Onsager's lower bound for Tb¹³⁺

Tb¹³⁺ (tellurium-like terbium) has 52 electrons and a fixed nucleus, with H = Σᵢ(−½∇ᵢ² − 65/rᵢ) + W (continuum, nonrelativistic, atomic units), where W sums 1/rᵢⱼ over 1326 pairs. Bound its lowest energy E by replacing W with a one-electron potential.

Bounds are rounded outwards (lower ones down, upper ones up). Gaps and percentages come from the printed numbers.

The Hartree–Fock determinant [Kr] 4d¹⁰ 4f⁶ ⁷F gives E ≤ −11176. Its repulsion, 3715, is a spherical Hartree energy of 3951 less X = 236 for exchange and self-interaction. Dropping W leaves hydrogenic shells with 2, 8, 18 and 24 electrons, so E ≥ −65²(2/2 + 8/8 + 18/18 + 24/32) ≥ −15844.

Smear each electron into a unit cloud ∝ exp(−|x − xᵢ|²/s²). By Newton's theorem two clouds repel by at most 1/rᵢⱼ, and the 52 clouds minus any screening charge σ have positive Coulomb energy, a square that we drop. If σ is a sum of Gaussians with charges q and radii a,

W ≥ Σᵢu(rᵢ) − D,  u(r) = Σq erf(r/√(a² + s²))/r − 1/(√(2π)s),  D = ΣΣqq′/√(π(a² + a′²)).

The electrons are now independent, so E is at least the sum of the 52 lowest levels of −½∇² − 65/r + u, less D. One Gaussian, with q = 42.3, a = 0.21 and s = 0.064, makes u = 42.3 erf(r/√0.048196)/r − 1/(0.064√(2π)) and D = 42.3²/(0.21√(2π)) ≤ 3399.16. Sturm counts bound the levels from below, per electron: 1s² −1902.38, 2s² −330.85, 2p⁶ −327.06, 3s² −81.01, 3p⁶ −75.83, 3d¹⁰ −64.03, 4s² −35.74, 4p⁶ −33.53, 4d¹⁰ −29.04, 4f⁶ −22.80, so E ≥ −8385.98 − 3399.16 ≥ −11786.

Mean radii run from 0.023 to 0.66, so let each electron take, at each r, the allowed s that makes u largest. Each row refits the parameters (the first four rows start from the later ones), and its gap is measured from −11176.

Gaussians in σ | total charge | allowed widths | E ≥ | gap | gap/X | seconds
1 | 42.3 | 0.064 | −11786 | 610 | 2.58 | 0.6
4 | 51.6 | 0.054 | −11606 | 430 | 1.82 | 0.6
4 | 51.8 | 0.033, 0.11 | −11470 | 294 | 1.25 | 1
4 | 51.96 | 0.027, 0.062, 0.16 | −11432 | 256 | 1.08 | 0.9
1 | 40.9 | all | −11660 | 484 | 2.05 | 0.4
2 | 49.8 | all | −11426 | 250 | 1.06 | 0.5
3 | 51.7 | all | −11402 | 226 | 0.958 | 1
4 | 51.8 | all | −11400 | 224 | 0.949 | 2

Of the first row's gap, more Gaussians alone remove 30%, free widths alone 21%, and both 63%.

With the single width 0.054, (q, a) = (1.1, 0.056), (5.9, 0.076), (17.3, 0.17), (27.3, 0.52) gives D ≤ 3666.27 and, per electron, the lower bounds 1s² −1867.44, 2s² −314.32, 2p⁶ −306.14, 3s² −80.08, 3p⁶ −74.54, 3d¹⁰ −61.99, 4s² −27.87, 4p⁶ −25.56, 4d¹⁰ −20.97, 5s² −16.01, 4f⁴ −15.30, so E ≥ −7939.68 − 3666.27 ≥ −11606.

The last row's (q, a) = (1.8, 0.023), (5.8, 0.066), (16.3, 0.17), (27.9, 0.5) gives D ≤ 3897.57 (the unrounded sum of self-energies near 56.2, 203, 623, 621 and cross terms near 169, 193, 113, 585, 362, 972). At a few radii, with one term for each Gaussian and the smeared electron's self-energy last, adding the terms as rounded:

r | best s | u(r) | screened charge 65 − ru
0.01 | 0.015 | 71 + 96 + 108 + 63 − 27 = 311 | 61.9
0.02 | 0.017 | 61 + 93 + 107 + 63 − 23 = 301 | 59.0
0.05 | 0.027 | 34.3 + 78.7 + 103.9 + 62.7 − 14.8 = 264.8 | 51.8
0.1 | 0.041 | 18.0 + 54.0 + 94.8 + 61.9 − 9.7 = 219.0 | 43.1
0.2 | 0.069 | 9.0 + 28.9 + 71.5 + 59.3 − 5.8 = 162.9 | 32.4
0.5 | 0.16 | 3.60 + 11.60 + 32.52 + 45.87 − 2.49 = 91.10 | 19.5
1 | 0.34 | 1.80 + 5.80 + 16.30 + 27.36 − 1.17 = 50.09 | 14.9

Its lowest levels, beside those of the bare nucleus:

subshell | electrons | −65²/2n² | level ≥ | running sum
1s | 2 | −2113 | −1816.22 | −3632.44
2s | 2 | −528 | −301.55 | −4235.54
2p | 6 | −528 | −288.88 | −5968.82
3s | 2 | −235 | −75.23 | −6119.28
3p | 6 | −235 | −69.34 | −6535.32
3d | 10 | −235 | −58.06 | −7115.92
4s | 2 | −132 | −22.61 | −7161.14
4p | 6 | −132 | −20.21 | −7282.40
4d | 10 | −132 | −15.80 | −7440.40
4f | 6 | −132 | −10.19 | −7501.54

So E ≥ −7501.54 − 3897.57 ≥ −11400, and the gap of 224 is 2.0% of the upper bound's size and 6.0% of the repulsion. Deleting each Gaussian in turn, without refitting, costs 55, 266, 847 and 703.

Evaluating each step in the determinant splits the gap (uncertified):

source | first row | last row
smearing | 253 | 97
square: clouds about their spherical mean | 175 | 123
square: that mean minus σ | 156 | 1
the rest: orbital relaxation, mesh and rounding | 26 | 3

The hole energy, u minus the potential of σ, stands in for exchange. Per electron:

orbital | ⟨r⟩ | s there | exchange | hole energy | ratio
1s | 0.023 | 0.018 | −22.6 | −34.5 | 1.5
2s | 0.099 | 0.041 | −9.15 | −16.0 | 1.7
2p | 0.084 | 0.037 | −9.07 | −17.7 | 2.0
3s | 0.25 | 0.083 | −4.43 | −8.05 | 1.8
3p | 0.24 | 0.080 | −4.28 | −8.44 | 2.0
3d | 0.22 | 0.075 | −4.09 | −8.85 | 2.2
4s | 0.57 | 0.18 | −2.16 | −3.98 | 1.8
4p | 0.58 | 0.18 | −2.01 | −3.95 | 2.0
4d | 0.61 | 0.19 | −1.70 | −3.76 | 2.2
4f | 0.66 | 0.20 | −1.46 | −3.29 | 2.3

Summed over the determinant's electrons, hole energies overshoot exchange by 24, 65, 80 and 47 in shells n = 1, 2, 3 and 4. The gap is 23 times the 4f orbital's binding energy, 9.56, far too coarse for ionization energies.